Six-state clock model on the diamond lattice, with J₁, J₂ and J₄

The infinite diamond lattice has sites (0,0,0), (1,1,1), repeated with periods (2,2,0), (2,0,2) and (0,2,2), with metric R² = x² + y² + z². Each site has an angle φ that is a multiple of 60°, and H = Σ 2J cos(φᵢ − φⱼ), counting each pair once, with couplings labelled by symmetry class.

class | R² | example | pairs per site
1 | 3 | (0,0,0) to (1,1,1) | 2
2 | 8 | (0,0,0) to (2,2,0) | 6
4 | 16 | (0,0,0) to (4,0,0) | 3

Bound the ground-state energy per site, E₀, for (J₁, J₂, J₄) = (6, 1, −1), (2, 1, 1), (−5, 1, 1), (−2, 1, −1) and (−6, −1, 1).

With spatial averages C = ⟨2cos(φᵢ − φⱼ)⟩, the energy per site is E = 2J₁C₁ + 6J₂C₂ + 3J₄C₄. An inequality that holds in every state of a small cluster can be averaged over all the cluster's symmetry images. That makes it a linear constraint on these moments in any configuration, periodic or not. Below, a, b, c, … are the values on a cluster's sites, in order, and brackets give the classes of their pairs. Each step adds a constraint that the last optimum violates, and minimizes E again. The steps were picked from a wider search, with the final certificate known.

For (6, 1, −1), E = 12C₁ + 6C₂ − 3C₄. Term by term, E ≥ −42 at the moments (C₁, C₂, C₄) = (−2, −2, 2).
On the triangle a (0,0,0), b (2,2,0), c (1,1,1) [ac, bc in class 1; ab in 2], with [ab] for 2cos(a − b), 2[ab] + 3[ac] + 3[bc] ≥ −8 in all 6³ states, so L₁ = 4 + 3C₁ + C₂ ≥ 0. It was −4 at the last optimum; now linear programming gives E ≥ −26 at (−2/3, −2, 2).
On the equilateral triangle a (2,−2,0), b (0,0,0), c (2,0,2) [all pairs in class 2], [ab] + [ac] + [bc] ≥ −3 in all 6³ states, so L₂ = 1 + C₂ ≥ 0. It was −1; now E ≥ −24 at (−1, −1, 2).
On the tetrahedron a (0,0,0), b (2,2,0), c (1,1,1), d (2,0,2) [ac, bc, cd in 1; ab, ad, bd in 2], 2[ab] + 3[ac] + 2[ad] + 3[bc] + 2[bd] + 3[cd] ≥ −10 in all 6⁴ states, so L₃ = 10 + 9C₁ + 6C₂ ≥ 0. It was −5; now E ≥ −62/3 at (−14/9, 2/3, 2).
On the sites of L₃, 2[ab] + 5[ac] + 2[ad] + 5[bc] + 2[bd] + 5[cd] ≥ −18 in all 6⁴ states, so L₄ = 6 + 5C₁ + 2C₂ ≥ 0. It was −4/9; now E ≥ −20 at (−4/3, 1/3, 2).
On a (3,1,−1), b (0,0,0), c (4,0,0), d (2,2,0), e (1,1,1), add these lines, whose means follow the arrows:
  6([ad] + [de]) + 4([ac] + [be]) → 20C₁
  4[ae] + 3([bd] + [cd]) → 10C₂
  −5[bc] → −5C₄
Over 6⁵ states the least sum is −30, so L₅ = 6 + 4C₁ + 2C₂ − C₄ ≥ 0. It was −2/3; now E ≥ −18 at (−2, 2, 2).
The certificate is E + 18 = 3L₅, in which no term is negative. From above, a search of periodic cells suggests φ = 240° where x ≡ 1 mod 2; otherwise φ = 60° (2-site cell). Per cell 2cos(φᵢ − φⱼ) sums to −8 over 4, 24 over 12 and 12 over 6 pairs, which matches the optimum, so E₀ = −18.
Relative to the ordering energy (a uniformly random configuration’s energy minus this one’s), 18, the gap went 133%, 44%, 33%, 15%, 11%, 0, and dropping one constraint reopens it to 11% (L₅). For general couplings the multipliers are 2J₁ − 12J₂ on L₄, 15J₂ − 2J₁ on L₅ and 2J₁ − 15J₂ − 3J₄ on (2 − C₄). Varying J₂ alone, the proof holds for 4/5 ≤ J₂ ≤ 1.

For (2, 1, 1), E = 4C₁ + 6C₂ + 3C₄. With L₁ to L₅, E ≥ −124/9 at (−4/9, −1, −2).
On (0,0,0), (4,0,0), (2,2,0) [ac, bc in 2; ab in 4], 2[ab] + [ac] + [bc] ≥ −4 in all 6³ states, so L₆ = 2 + C₂ + C₄ ≥ 0. It was −1; now E ≥ −97/9 at (−4/9, −1, −1).
On the square a (2,−2,0), b (0,0,0), c (4,0,0), d (2,2,0) [ab, ac, bd, cd in 2; ad, bc in 4], [ab] + [ac] + [ad] + [bc] + [bd] + [cd] ≥ −4 in all 6⁴ states, so L₇ = 2 + 2C₂ + C₄ ≥ 0. It was −1; now E ≥ −94/9 at (−10/9, 0, −2).
On the centred tetrahedron a (0,0,0), b (2,2,0), c (1,1,1), d (2,0,2), e (0,2,2), add:
  5([ac] + [bc] + [cd] + [ce]) → 20C₁
  2([ab] + [ad] + [ae] + [bd] + [be] + [de]) → 12C₂
Over 6⁵ states the least sum is −20, so L₈ = 5 + 5C₁ + 3C₂ ≥ 0. It was −5/9; now E ≥ −10 at (−1, 0, −2).
The certificate is E + 10 = (9/5)L₇ + (4/5)L₈ + (6/5)(2 + C₄). Take φ = 300° where x + y − z ≡ 0, 5 mod 8; otherwise φ = 120° (4-site cell). Per cell 2cos(φᵢ − φⱼ) sums to −8 over 8, 0 over 24 and −24 over 12 pairs, which matches the optimum, so E₀ = −10.
Relative to the ordering energy, 10, the gap went 38%, 7.8%, 4.4%, 0, and dropping one constraint reopens it to 6.0% (L₇) or 4.4% (L₈). The simpler choice of φ = 240° where x ≡ 1 mod 2; otherwise φ = 60° (2-site cell) has moments (−2, 2, 2), so the certificate's nonzero terms are L₇ = 8, L₈ = 1 and 2 + C₄ = 4, and it lies (9/5)·8 + (4/5)·1 + (6/5)·4 = 20 above the lower bound.

For (−5, 1, 1), E = −10C₁ + 6C₂ + 3C₄. With L₁ to L₈, E ≥ −26 at (2, −1, 0).
On the sites of L₁, 2[ab] − 3[ac] − 3[bc] ≥ −8 in all 6³ states, so L₉ = 4 − 3C₁ + C₂ ≥ 0. It was −3; now E ≥ −58/3 at (4/3, 0, −2).
On the sites of L₃, 2[ab] − 3[ac] + 2[ad] − 3[bc] + 2[bd] − 3[cd] ≥ −10 in all 6⁴ states, so L₁₀ = 10 − 9C₁ + 6C₂ ≥ 0. It was −2; now E ≥ −158/9 at (14/9, 2/3, −2).
On the sites of L₆, 2[ab] − [ac] − [bc] ≥ −4 in all 6³ states, so L₁₁ = 2 − C₂ + C₄ ≥ 0. It was −2/3; now E ≥ −154/9 at (10/9, 0, −2).
On the sites of L₈, add:
  −5([ac] + [bc] + [cd] + [ce]) → −20C₁
  2([ab] + [ad] + [ae] + [bd] + [be] + [de]) → 12C₂
Over 6⁵ states the least sum is −20, so L₁₂ = 5 − 5C₁ + 3C₂ ≥ 0. It was −5/9; now E ≥ −16 at (1, 0, −2).
The certificate is E + 16 = 2L₁₂ + 3(2 + C₄). Take φ = 180° where x + y − z ≡ 0, 1 mod 8; otherwise φ = 0° (4-site cell). Per cell 2cos(φᵢ − φⱼ) sums to 8 over 8, 0 over 24 and −24 over 12 pairs, which matches the optimum, so E₀ = −16.
Relative to the ordering energy, 16, the gap went 63%, 21%, 9.7%, 6.9%, 0, and dropping one constraint reopens it to 6.9% (L₁₂). For general couplings the multipliers are (−6J₁ − 30J₂)/5 on L₁₁, −2J₁/5 on L₁₂ and (6J₁ + 30J₂ + 15J₄)/5 on (2 + C₄). Varying J₄ alone, the proof holds for J₄ ≥ 0.

For (−2, 1, −1), E = −4C₁ + 6C₂ − 3C₄. With L₁ to L₁₂, E ≥ −68/5 at (2/5, −1, 2).
On the regular tetrahedron a (0,0,0), b (2,2,0), c (2,0,2), d (0,2,2) [all pairs in class 2], [ab] + [ac] + [ad] + [bc] + [bd] + [cd] ≥ −4 in all 6⁴ states, so L₁₃ = 2 + 3C₂ ≥ 0. It was −1; now E ≥ −62/5 at (3/5, −2/3, 2).
On the sites of L₈, add:
  −3([ac] + [bc] + [cd] + [ce]) → −12C₁
  2([ab] + [ad] + [ae] + [bd] + [be] + [de]) → 12C₂
Over 6⁵ states the least sum is −12, so L₁₄ = 1 − C₁ + C₂ ≥ 0. It was −4/15; now E ≥ −34/3 at (1/3, −2/3, 2).
On the sites of L₈, add:
  −([ac] + [bc] + [cd] + [ce]) → −4C₁
  2([ab] + [ad] + [ae] + [bd] + [be] + [de]) → 12C₂
Over 6⁵ states the least sum is −8, so L₁₅ = 2 − C₁ + 3C₂ ≥ 0. It was −1/3; now E ≥ −11 at (1/2, −1/2, 2).
The certificate is E + 11 = 3L₁₄ + L₁₅ + 3(2 − C₄). Take φ = 240° where y ≡ 0 mod 4; φ = 180° for 3; φ = 60° for 2; otherwise φ = 0° (4-site cell). Per cell 2cos(φᵢ − φⱼ) sums to 0 over 8, −16 over 24 and 24 over 12 pairs, and the moments are (0, −2/3, 2), so −11 ≤ E₀ ≤ −10. The gap, 3·(1/3) = 1, comes from L₁₄ = 1/3. The search did not close it.
Relative to the ordering energy, 10, the gap went 36%, 24%, 13%, 10%, and dropping one constraint widens it to 15% (L₁₄) or 13% (L₁₅). The simpler choice of φ = 0° everywhere has moments (2, 2, 2), so the certificate's nonzero terms are L₁₄ = 1 and L₁₅ = 6, and it lies 3·1 + 6 = 9 above the lower bound.

For (−6, −1, 1), E = −12C₁ − 6C₂ + 3C₄. With L₁ to L₁₅, E ≥ −36 at (2, 2, 0).
On the sites of L₆, 2[ab] − 3[ac] − 3[bc] ≥ −8 in all 6³ states, so L₁₆ = 4 − 3C₂ + C₄ ≥ 0. It was −2; now E ≥ −30 at (2, 2, 2).
The certificate is E + 30 = 3L₉ + 3L₁₆ + 3(2 − C₁). Take φ = 0° everywhere. Per cell 2cos(φᵢ − φⱼ) sums to 8 over 4, 24 over 12 and 12 over 6 pairs, which matches the optimum, so E₀ = −30.
Relative to the ordering energy, 30, the gap went 20%, 0, and dropping one constraint reopens it to 3.3% (L₉) or 20% (L₁₆). As C₄ = 2 + 3L₉ + L₁₆ − 9(2 − C₁), and C₄ ≤ 2 always, any configuration within ε of E₀ has 2 − 3ε ≤ C₄ ≤ 2.

The searches whose results were kept took 0.2 s.